Thermal correlation of the spin-½ Kitaev–Heisenberg model on the square–octagon lattice at T = 20

The infinite square–octagon lattice has sites A, B, C and D in each cell (x,y). With a bare letter meaning cell 0, the bonds of type 1 are the translates of A–B and C–D; those of type 2 are the translates of A–C and B–D; those of type 3 are the translates of A–D(0,−1) and B–C(−1,0). Each site has Pauli matrices X, Y, Z, and H is the sum of 3 XᵢXⱼ + YᵢYⱼ + ZᵢZⱼ over bonds of type 1, XᵢXⱼ + 3 YᵢYⱼ + ZᵢZⱼ over bonds of type 2 and XᵢXⱼ + YᵢYⱼ + 3 ZᵢZⱼ over bonds of type 3. Bound ⟨X₁X₂⟩, where spin 1 is on A and spin 2 is on B, in any equilibrium state at temperature T = 20 that has all of H's symmetries.

Bounds are rounded outwards (lower ones down, upper ones up), unless marked "about". Gaps come from the printed numbers.

In equilibrium no local operator a can lower the free energy, which gives the energy–entropy balance ⟨a†[H,a]⟩/T ≥ ⟨a†a⟩ ln(⟨a†a⟩/⟨aa†⟩). The right side is convex, and so at least its tangent (1 + t)⟨a†a⟩ − c⟨aa†⟩ whenever c ≥ eᵗ.

Number the nearby sites 3 = C, 4 = D(0,−1), 5 = D, 6 = C(−1,0). Then [H, X₁] = −2iZ₁Y₂ + 2iY₁Z₂ − 6iZ₁Y₃ + 2iY₁Z₃ − 2iZ₁Y₄ + 6iY₁Z₄ and [H, Z₁] = −6iY₁X₂ + 2iX₁Y₂ − 2iY₁X₃ + 6iX₁Y₃ − 2iY₁X₄ + 2iX₁Y₄, and so on. Symmetry, with complex conjugation, reduces the averages needed below to m₁ = ⟨X₁X₂⟩, m₂ = ⟨Y₁Y₂⟩, m₃ = ⟨Z₁Z₂⟩, m₄ = ⟨X₁X₄⟩, m₅ = ⟨Z₁Z₄⟩, m₆ = ⟨X₂X₃⟩, m₇ = ⟨Y₂Y₄⟩, m₈ = ⟨Z₂Z₃⟩, m₉ = ⟨Z₂Z₄⟩ and m₁₀ = ⟨X₂X₄⟩. Each inequality is scaled to whole numbers.

For a lower bound:
a = −iY₂ + X₁Z₂ − iY₁ + Z₁X₂ has ⟨a†a⟩ = 4 − 4m₁ + 4m₂ + 4m₃, ⟨aa†⟩ = 4 + 4m₁ + 4m₂ − 4m₃ and ⟨a†[H,a]⟩ = 16 − 40m₁ + 8m₂ + 8m₃ − 16m₄ − 24m₅ − 16m₆ − 8m₇ − 8m₈ − 24m₉ + 8m₁₀, and with t = 1/2, c = 5/3 gives 11 + 80m₁ + 8m₂ − 92m₃ − 6m₄ − 9m₅ − 6m₆ − 3m₇ − 3m₈ − 9m₉ + 3m₁₀ ≥ 0.
a = −iY₂ + X₁Z₂ + iY₁ − Z₁X₂ has ⟨a†a⟩ = 4 − 4m₁ − 4m₂ − 4m₃, ⟨aa†⟩ = 4 + 4m₁ − 4m₂ + 4m₃ and ⟨a†[H,a]⟩ = 32 − 56m₁ − 40m₂ − 40m₃ − 16m₄ − 24m₅ + 32m₆ + 8m₇ + 8m₈ + 24m₉ + 8m₁₀, and with t = 1, c = 11/4 gives 23 + 81m₁ − 25m₂ + 85m₃ − 4m₄ − 6m₅ + 8m₆ + 2m₇ + 2m₈ + 6m₉ + 2m₁₀ ≥ 0.
a = Z₂ − iX₁Y₂ + iY₁X₂ − Z₁ has ⟨a†a⟩ = 4 − 4m₁ − 4m₂ − 4m₃, ⟨aa†⟩ = 4 + 4m₁ + 4m₂ − 4m₃ and ⟨a†[H,a]⟩ = 32 − 56m₁ − 40m₂ − 40m₃ − 16m₄ − 24m₅ + 32m₆ + 8m₇ + 8m₈ + 24m₉ + 8m₁₀, and with t = 1, c = 11/4 gives 23 + 81m₁ + 85m₂ − 25m₃ − 4m₄ − 6m₅ + 8m₆ + 2m₇ + 2m₈ + 6m₉ + 2m₁₀ ≥ 0.
Added with weights 12, 14, 3, these make 523 + 2337m₁ + m₂ + 11m₃ − 140m₄ − 210m₅ + 64m₆ − 2m₇ − 2m₈ − 6m₉ + 70m₁₀ ≥ 0. As no m exceeds 1 in size, m₁ ≥ −343/779, about −0.440.

For an upper bound:
a = Z₂ + iX₁Y₂ − iY₁X₂ − Z₁ has ⟨a†a⟩ = 4 + 4m₁ + 4m₂ − 4m₃, ⟨aa†⟩ = 4 − 4m₁ − 4m₂ − 4m₃ and ⟨a†[H,a]⟩ = −32 − 56m₁ − 40m₂ + 24m₃ − 16m₄ − 24m₅ − 32m₆ − 8m₇ + 8m₈ + 24m₉ − 8m₁₀, and with t = 1/4, c = 9/7 gives −51 − 453m₁ − 425m₂ + 37m₃ − 28m₄ − 42m₅ − 56m₆ − 14m₇ + 14m₈ + 42m₉ − 14m₁₀ ≥ 0.
a = Z₂ + iX₁Y₂ + iY₁X₂ + Z₁ has ⟨a†a⟩ = 4 + 4m₁ − 4m₂ + 4m₃, ⟨aa†⟩ = 4 − 4m₁ + 4m₂ + 4m₃ and ⟨a†[H,a]⟩ = −16 − 40m₁ + 8m₂ − 24m₃ − 16m₄ − 24m₅ + 16m₆ + 8m₇ − 8m₈ − 24m₉ − 8m₁₀, and with t = 1/4, c = 9/7 gives −23 − 425m₁ + 369m₂ − 37m₃ − 28m₄ − 42m₅ + 28m₆ + 14m₇ − 14m₈ − 42m₉ − 14m₁₀ ≥ 0.
The positive operator (1 + X₂X₄)(1 + X₁X₄) gives 1 + m₁ + m₄ + m₁₀ ≥ 0.
Added with weights 6, 7, 171, these make −296 − 5522m₁ + 33m₂ − 37m₃ − 193m₄ − 546m₅ − 140m₆ + 14m₇ − 14m₈ − 42m₉ − 11m₁₀ ≥ 0. As no m exceeds 1 in size, m₁ ≤ 367/2761, about 0.133.

Imposing this for every a on k connected sites, at 12 equally spaced t up to ±0.6875, with stationarity and positive density matrices on k + 1 sites, is a semidefinite program. Gaps are relative to the size of a 14-site cluster's uncertified −0.15.
k | shapes of k sites | unknown averages | m₁ ≥ | m₁ ≤ | gap | time
1 | 1 | 5 | −1.000 | 0.670 | 1113% | 0.1 s
2 | 2 | 10 | −0.277 | −0.071 | 137% | 0.3 s
3 | 2 | 102 | −0.196 | −0.103 | 62% | 1 s

At k = 3, the range is [−0.708, 0.708] without the balance inequalities, [−0.356, −0.100] with only the negative t, [−0.196, −0.091] with only the positive t, and [−0.197, −0.102] with four t up to ±0.5625. Leaving out stationarity changes neither end by as much as 0.001. At other temperatures, with the t spaced to suit, it is [−0.041, −0.034] at T = 80, [−0.087, −0.063] at T = 40, [−0.422, −0.134] at T = 10 and [−0.621, −0.119] at T = 5.